Frustrating spins 1 on a polyhedron of 10 triangles and 2 quadrilaterals

All 9 sites have spin s = 1. H = Σ J Sᵢ·Sⱼ over 19 bonds:
J = 1 on 1–7, 1–8, 2–3, 2–5, 3–6, 4–6, 5–6, 6–7, 6–8, 6–9
J = x on 1–2, 3–4, 3–5, 3–8, 4–5, 5–7, 7–8, 7–9, 8–9
As x rises from 0, bound the first point x* at which the ground state's total spin changes.

Bounds are rounded outwards (lower ones down, upper ones up), and the intercepts and slopes of the states' lines are rounded up. Percentages come from the printed bounds.

Write H = A + xB. For x ≤ 0, Lieb–Mattis applies to the sublattices {1,2,6} and {3,4,5,7,8,9}, of spins 3×1 = 3 and 6×1 = 6, so S = 3. Let E be the lowest energy with S = 3, and F that of the other 9 sectors. Certified diagonalization (0.5 s) gives, at x = 0:
S | multiplets | energy ≥ | slope ⟨B⟩ ≤
0 | 232 | −9.690 | 1.846
1 | 603 | −10.690 | 4.245
2 | 750 | −11.603 | 6.007
3 | 672 | −12.551 | 7.775
4 | 468 | −10.881 | 8.177
5 | 258 | −8.894 | 7.973
6 | 111 | −6.214 | 8.767
The 3 sectors left out have energy ≥ −3.217.

Split B into solvable pieces, with S(…) summing spins:
  0.5 S(3,4,5)² ≥ 0; likewise S(7,8,9)²
  S₁·S₂ ≥ −1×(1 + 1) = −2
  S₃·S₈ ≥ −1×(1 + 1) = −2; likewise S₅·S₇
Subtract the squares' s(s+1) terms, 3×2 = 6. So B ≥ −2 − 2×2 − 6 = −12. By Weyl, F ≥ −11.603 − 12x while E's state at x = 0 gives E ≤ −12.55 + 7.775x, so x* ≥ 0.947/19.775 ≥ 0.0478.

E and F are concave, so they lie above their chords and below their states' lines ⟨A⟩ + x⟨B⟩. The spin holds while one of E's lines is under F's chords, and has changed once one of F's lines is under E's chords. A coarse scan first finds the spin changed at x = 0.5, so start there.
x = 0.5: E ≥ −9.734 with line −10.733 + 2.001x, and F ≥ −10.977 (S = 1) with line −9.235 − 3.48x.
  −12.55 + 7.775x minus F's chord is −0.947 at 0 and 2.3145 at 0.5, so x* ≥ 0.5×0.947/3.2615 ≥ 0.14.
  −9.235 − 3.48x minus E's chord is 3.316 at 0 and −1.241 at 0.5, so x* ≤ 0.5×3.316/4.557 ≤ 0.37.
x = 0.3: E ≥ −10.487 with line −12.121 + 5.45x, and F ≥ −10.604 (S = 2) with line −10.953 + 1.167x.
  −12.121 + 5.45x minus F's chord is −0.518 at 0 and 0.118 at 0.3, so x* ≥ 0.3×0.518/0.636 ≥ 0.244.
  −10.953 + 1.167x minus E's chord is 1.598 at 0 and −0.1159 at 0.3, so x* ≤ 0.3×1.598/1.7139 ≤ 0.280.
x = 0.26: E ≥ −10.716 with line −12.269 + 5.978x, and F ≥ −10.66 (S = 2) with line −11.084 + 1.632x.
  [0, 0.26] is safe: at worst, at 0.26, −10.714 < −10.660.
  −12.269 + 5.978x minus F's chord is −0.05472 at 0.26 and 0.1284 at 0.3, so x* ≥ 0.26 + 0.04×0.05472/0.18312 ≥ 0.2719.
  −11.084 + 1.632x minus E's chord is 0.05632 at 0.26 and −0.1074 at 0.3, so x* ≤ 0.26 + 0.04×0.05632/0.16372 ≤ 0.2738.
x = 0.275: E ≥ −10.6271 with line −12.2191 + 5.7897x, and F ≥ −10.6367 (S = 2) with line −11.0373 + 1.4572x.
  −12.2191 + 5.7897x minus F's chord is −0.053778 at 0.26 and 0.0097675 at 0.275, so x* ≥ 0.26 + 0.015×0.053778/0.0635455 ≥ 0.2726.
  −11.0373 + 1.4572x minus E's chord is 0.057572 at 0.26 and −0.00947 at 0.275, so x* ≤ 0.26 + 0.015×0.057572/0.067042 ≤ 0.2729.

So 0.2726 ≤ x* ≤ 0.2729. The width is 0.11% of the lower end, and Weyl's bound reached 18% of that end. To first order in x, S = 0 would cross at (−9.69 + 12.551)/(7.775 − 1.846) ≈ 0.483. Classical spins start to cant near 0.203. Further diagonalization finds a ground state with S = 2 at x = 0.274; S = 1 at x = 0.5; S = 0 at x = 1, 1.5, 2 and 3; S = 1 at x = 5 and 10.